Weighted clusters for the mixed-field Ising model on the J₁–J₂–J₃ square lattice, J = (1, −0.3, 0.5), g = 6, h = 2.5

Spins 1/2 with Pauli matrices X, Y, Z sit on the infinite J₁–J₂–J₃ square lattice. Its 2D cell has one site (A), and A(1,0) is A shifted by (1,0) cells. Each cell's six bonds form three symmetry classes:
class 1, J₁ = 1: A–A(1,0), A–A(0,1) (first neighbours, making a connected net)
class 2, J₂ = −0.3: A–A(1,1), A–A(1,−1) (second neighbours, making separate nets)
class 3, J₃ = 0.5: A–A(2,0), A–A(0,2) (third neighbours, making separate nets)
H = Σ J ZᵢZⱼ − h Σ Xᵢ − g Σ Zᵢ counts each bond once, with g = 6 and h = 2.5. Bound the ground-state energy per site, e.

Bounds are rounded outwards (lower ones down, upper ones up). Unless stated otherwise, gaps and percentages come from the printed numbers.

Let z₁, z₂, z₃ be the means of ⟨ZZ⟩ over each class, x that of ⟨X⟩ over the sites and m that of ⟨Z⟩ over the sites. Then e = 2z₁ − 0.6 z₂ + z₃ − 2.5 x − 6m. A site's X term anticommutes with its half of its bonds plus its Z term, of norm 9.6. Their squares add, so e ≥ −√(2.5² + 9.6²) ≥ −9.9202.

Any state bounds e from above. These repeat a unit along the given cell vectors, perhaps with commuting or disjoint gates on top, so that interval arithmetic can evaluate them on the infinite lattice.
optimized unit | repeated by | e ≤
one unentangled spin | (1,0) (0,1) | −4.8108
one spin with 6 commuting gates exp(−iθSᶻSᶻ), one a bond, in local axes | (1,0) (0,1) | −4.8526
one 16-site cluster | (4,0) (1,4) | −4.8407
one 16-site cluster joined by three 4-site gates | (4,0) (0,4) | −4.8501

For Anderson's cluster bound, spread one cell's total couplings, 2 for z₁, −0.6 for z₂, 1 for z₃, −2.5 for x and −6 for m, over the matching terms in a cluster, to make an operator W. Averaged over its symmetry copies, ⟨W⟩ = e in the ground state, so e ≥ λ for its lowest eigenvalue λ. The weights can be tuned, and other terms added with weights that cancel over equivalent places, since neither changes that average. These are five of 38 clusters tried with tuned weights, each the best trade-off of bound and simplicity in its size range, except III, picked as a weaker contrast:
I, a 5-site simplex with one of its 20 neighbours: A, A(1,0), A(−1,0), A(0,1), A(0,−1), A(−2,0)
II, a square with four of its 24 neighbours: A, A(1,0), A(1,2), A(0,2), A(0,1), A(1,1), A(−1,1), A(2,1)
III, a tetrahedron with four of its 21 neighbours: A, A(2,0), A(1,1), A(1,−1), A(0,1), A(0,−1), A(2,1), A(2,−1)
IV, a square with four of its 24 neighbours and two further sites: A, A(1,0), A(1,2), A(0,2), A(0,1), A(1,1), A(−1,1), A(2,1), A(−2,1), A(3,1)
V, A with its twelve neighbours: A, A(1,0), A(−1,0), A(0,1), A(0,−1), A(1,1), A(1,−1), A(−1,1), A(−1,−1), A(2,0), A(−2,0), A(0,2), A(0,−2)

The table has certified lower bounds on e, with the number of free weights in brackets. The gap is from a row's best bound to the best trial state's energy, relative to that energy's magnitude, 4.8526.
cluster | sites | bonds by class | equal weights | tuned weights | added pair terms | added three-site terms | gap | seconds
I | 6 | 5+4+3 | −5.9332 | −4.9011 (14) | −4.8936 (42) | −4.8935 (126) | 0.84% | 0.5
II | 8 | 9+8+4 | −5.1521 | −4.8862 (9) | −4.8799 (34) | −4.8784 (150) | 0.53% | 3
III | 8 | 8+4+6 | −5.0673 | −4.9066 (3) | −4.9058 (8) | −4.9054 (22) | 1.1% | 0.3
IV | 10 | 11+8+6 | −5.2110 | −4.8753 (13) | −4.8672 (58) | not run | 0.30% | 4
V | 13 | 16+16+10 | −5.1716 | −4.8628 (12) | −4.8594 (48) | not run | 0.14% | 31
On V, tuned weights close 97% of the gap from −5.1716 and added pair terms 1.1%. The 6 sites of I beat the 8 of III by 0.0119.

Number the sites of IV from 1 to 10. Each row's terms share its weight evenly.
for | terms | equal weight | mean in a ground state of that W | tuned weight
z₁ | 1–2, 3–4 | 4/11 | 0.556 | 0.02
z₁ | 1–5, 2–6, 3–6, 4–5 | 8/11 | −0.160 | 0.86
z₁ | 5–6 | 2/11 | −0.399 | 0.49
z₁ | 5–7, 6–8 | 4/11 | −0.067 | 0.56
z₁ | 7–9, 8–10 | 4/11 | 0.755 | 0.07
z₂ | 1–6, 2–5, 3–5, 4–6 | −0.3 | 0.063 | −0.51
z₂ | 1–7, 2–8, 3–8, 4–7 | −0.3 | 0.700 | −0.09
z₃ | 1–4, 2–3 | 1/3 | 0.577 | 0.1
z₃ | 5–8, 6–7 | 1/3 | −0.054 | 0.53
z₃ | 5–9, 6–10 | 1/3 | −0.101 | 0.37
x | 1, 2, 3, 4 | −1 | 0.594 | −0.21
x | 5, 6 | −0.5 | 0.869 | −2.13
x | 7, 8 | −0.5 | 0.424 | −0.14
x | 9, 10 | −0.5 | 0.519 | −0.02
m | 1, 2, 3, 4 | −2.4 | 0.768 | −0.63
m | 5, 6 | −1.2 | −0.044 | −4.11
m | 7, 8 | −1.2 | 0.900 | −0.93
m | 9, 10 | −1.2 | 0.845 | −0.33
Equal weights let m be −0.044 on site 5 but 0.900 on the equivalent site 7. Tuning gives these two terms the weights −2.1 and −0.47, and both means become 0.673 in a mixture of the tuned W's lowest states. With these rounded weights, interval Cholesky factorization proves W ≥ −4.8765, so e ≥ −4.8765. The table's −4.8753 comes from a separate certificate, with the weights tuned to seven decimals.

That optimum still tells apart operators that the lattice makes equivalent. Added terms equalize the sets (a), (b) and (c) in turn, each the best of up to four tried, using seven of the 45 further free weights.
set | added terms | mean just before its turn | weight
(a) | X₁Z₃, X₂Z₄, Z₁X₃, Z₂X₄ | 0.508 | 0.032
(a) | X₁Z₈, X₂Z₇, X₃Z₇, X₄Z₈ | 0.473 | −0.016
(a) | Z₂X₇, Z₃X₇, Z₁X₈, Z₄X₈ | 0.475 | −0.015
(a) | X₁Z₉, X₂Z₁₀, X₃Z₁₀, X₄Z₉ | 0.445 | −0.001
(a) | Z₁X₉, Z₄X₉, Z₂X₁₀, Z₃X₁₀ | 0.444 | 0
(b) | Y₁Y₄, Y₂Y₃ | 0.088 | 0.057
(b) | Y₅Y₈, Y₆Y₇ | 0.069 | 0.137
(b) | Y₆Y₁₀, Y₅Y₉ | 0.058 | −0.194
(c) | Z₅Z₁₀, Z₆Z₉ | 0.469 | −0.045
(c) | Z₇Z₈ | 0.522 | 0.045
The 18 earlier weights are now −0.025, 0.896, 0.543, 0.58, 0.006, −0.554, −0.046, 0.18, 0.814, 0.006, −0.113, −2.336, −0.051, 0, −0.607, −4.316, −1.098, 0.021. With this rounding, W ≥ −4.8707, so e ≥ −4.8707, a gain of 0.0058. With unrounded weights, the three steps bring 44%, 25% and 31% of the gain. The table's −4.8672 comes from a separate certificate, with all 58 free weights tuned to seven decimals.

The best lower bound is the table's entry for V with added pair terms, whose certificate isn't printed. So −4.8594 ≤ e ≤ −4.8526, which is 0.0418 to 0.0486 below the unentangled state's −4.8108. Diagonalizing 16 sites with periods (3,2) (2,−4) gives an uncertified −4.8540.
uncertified mean | optimum of cluster V | best trial state | difference × coefficient in e
z₁ | 0.4304 | 0.4456 | 0.0304
z₂ | 0.4864 | 0.4920 | −0.0034
z₃ | 0.4440 | 0.4645 | 0.0205
x | 0.7084 | 0.7085 | −0.0003
m | 0.6835 | 0.6903 | −0.0408
The last column adds up to 0.0064, which differs from cluster V's gap of 0.0068 owing to rounding.

Retuning cluster IV, without added terms, at other values of h gives these bounds, beside some of its uncertified means:
h | e ≥ | x
1 | −3.9229 | 0.53
1.5 | −4.2092 | 0.61
2 | −4.5301 | 0.67
3 | −5.2393 | 0.74
3.5 | −5.6185 | 0.77
4.5 | −6.4126 | 0.81
Used as a trial state at another h, the original ground state has energy e + (−x)(h − 2.5), which can't be below that row's bound. Since e ≤ −4.8526, h = 3.5 gives x ≤ (−5.6185 + 4.8526)/(−1) ≤ 0.766 and h = 2 gives x ≥ (−4.5301 + 4.8526)/0.5 ≥ 0.645.